Zero-range trimers of two neutrons in a spin singlet and a ¹⁷B core

Two neutrons in a spin singlet and a ¹⁷B core are at rest in the continuum, with orbital angular momentum L = 0. Units are MeV and fm, with ħ²/2m = 20.74 and 1.23. The n–¹⁷B and n–n pairs have zero-range s-wave forces, which act only while the third particle's wave number q is below Λ = 0.5. The scattering length is a₁ = −3, −10, −30, ∞, 50, 15 or 6 for the first, with a₂ = −18.7. Enclose the trimers' energies E = −B.

Bounds and ranges are rounded outwards (lower ends down, upper ends up), with λ and each entry of Schur's maximum rounded up. Percentage excesses come from the printed bounds.

Counting levels. Below the dimer threshold, the number of levels under −B equals the number of eigenvalues above 1 of the Skorniakov–Ter-Martirosian kernel K(q, q′) on 0 < q < Λ (Birman–Schwinger). With k = ħ²/2m, a pair ij and its spectator l have kinetic energy κp² + νq², where κ = kᵢ + kⱼ and ν = kₗ + kᵢkⱼ/κ, and d(q) is the pair's inverse scattering amplitude. Passing a particle k from a pair κ to a pair κ′ contributes w/(π sin φ) times the Legendre function Q₀(z) = artanh(1/z), where sin φ = k/√(κκ′) and w counts the exchanges:
n–¹⁷B has κ = 21.97 and ν ≈ 21.90, so d₁(q) = √(0.9969q² + 0.04552B) − 1/a₁;
n–n has κ = 41.48 and ν = 11.6, so d₂(q) = √(0.2797q² + 0.02411B) − 1/a₂;
w = 1 and sin φ ≈ 0.05599 give K₁₁ ≈ 5.686 Q₀[(21.97q² + 21.97q′² + B)/(2.46qq′)]/√(d₁(q) d₁(q′));
w = √2 and sin φ ≈ 0.6870 give K₁₂ ≈ 0.6552 Q₀[(41.48q² + 21.97q′² + B)/(41.48qq′)]/√(d₁(q) d₂(q′)).
K is symmetric, and its other blocks vanish. These decimals are rounded, and everything is calculated from the unrounded κ, ν and sin φ.

Scale invariance. At B = 1/a = 0 and without the cut-off, each block multiplies q^(is − 1/2) by 2w sinh(φs)/[s sin 2φ cosh(πs/2)], with q measured in units of √κ. At s = 0 these form the matrix [1.0021, 2.1456; 2.1456, 0], whose top eigenvalue is at most λ = 2.705. It falls to 1 at s₀ ∈ [1.11362, 1.11363], so when every a is infinite there is an Efimov tower, with energy ratios tending to exp(2π/s₀) ≈ 282. Since Q₀ is positive and falls as B grows, Schur's test rules out levels below −B if d(q) ≥ λq√(ν/κ) for all q < Λ. Take a₁ = −30. The worst q is Λ, so B ≤ max of κ(λΛ√(ν/κ) + 1/a)² − νΛ², that is of 32.7 and 15.3.

Sharper tests. A trace of K² or K⁴ below 1 also excludes levels. For two-sided bounds, K is interpolated at n Gauss points on each of about 7 panels (more at shallower depths). Analyticity bounds the error in the Hilbert–Schmidt norm by a δ ∝ 3⁻ⁿ, and no eigenvalue moves by more. For the lowest level:
test | B ≥ | B ≤ | its excess over the best lower bound | time
Schur's test | – | 32.7 | 32468% | <0.01 s
tr K² < 1 | – | 0.274 | 173% | 0.08 s
tr K⁴ < 1 | – | 0.126 | 25% | 0.08 s
n = 7, δ ≈ 0.080 | – | 0.202 | 101% | 0.2 s
n = 10, δ ≈ 0.0030 | 0.0974 | 0.104 | 3.6% | 0.1 s
n = 14, δ ≈ 3.7×10⁻⁵ | 0.10036 | 0.10045 | 0.046% | 0.2 s
n = 19, δ ≈ 1.5×10⁻⁷ | 0.1004041 | 0.1004049 | 0.00080% | 0.2 s
At that level K's largest eigenvalues in size are about 1.000, −0.600, 0.239, −0.150 and 0.060; all but the 1 are slack in the traces. The leading eigenvector is 63% n–¹⁷B and 37% n–n. As the depth below threshold shrinks, the three highest eigenvalues rise (uncertified; the trace runs over all, unrounded):
depth | first | second | third | tr K²
10 | 0.1166 | 0.00186 | 4.3×10⁻⁵ | 0.01875
1 | 0.5641 | 0.0595 | 0.00752 | 0.4400
0.1 | 1.001 | 0.2390 | 0.0602 | 1.447
0.01 | 1.179 | 0.3985 | 0.1408 | 2.126
0.001 | 1.219 | 0.4629 | 0.1935 | 2.353
1×10⁻⁵ | 1.225 | 0.4779 | 0.2136 | 2.408
1×10⁻⁷ | 1.225 | 0.4781 | 0.2140 | 2.409

The spectrum, with n = 19 (14 for the last column) and up to five levels. Depths are measured from the threshold.
a₁ | threshold B | depths of the levels | any other is shallower than
−3 | 0 | none found | 5×10⁻⁹
−10 | 0 | none found | 5×10⁻⁹
−30 | 0 | [0.1004, 0.1005] | 5×10⁻⁹
∞ | 0 | [0.1843, 0.1844] | 5×10⁻⁹
50 | 0.008788 | [0.2362, 0.2363] | 9×10⁻⁷
15 | 0.09764 | [0.3220, 0.3221] | 1×10⁻⁵
6 | 0.6103 | [0.3668, 0.3669] | 6×10⁻⁵
At a₁ = −30 the trimer is Borromean, as no pair binds.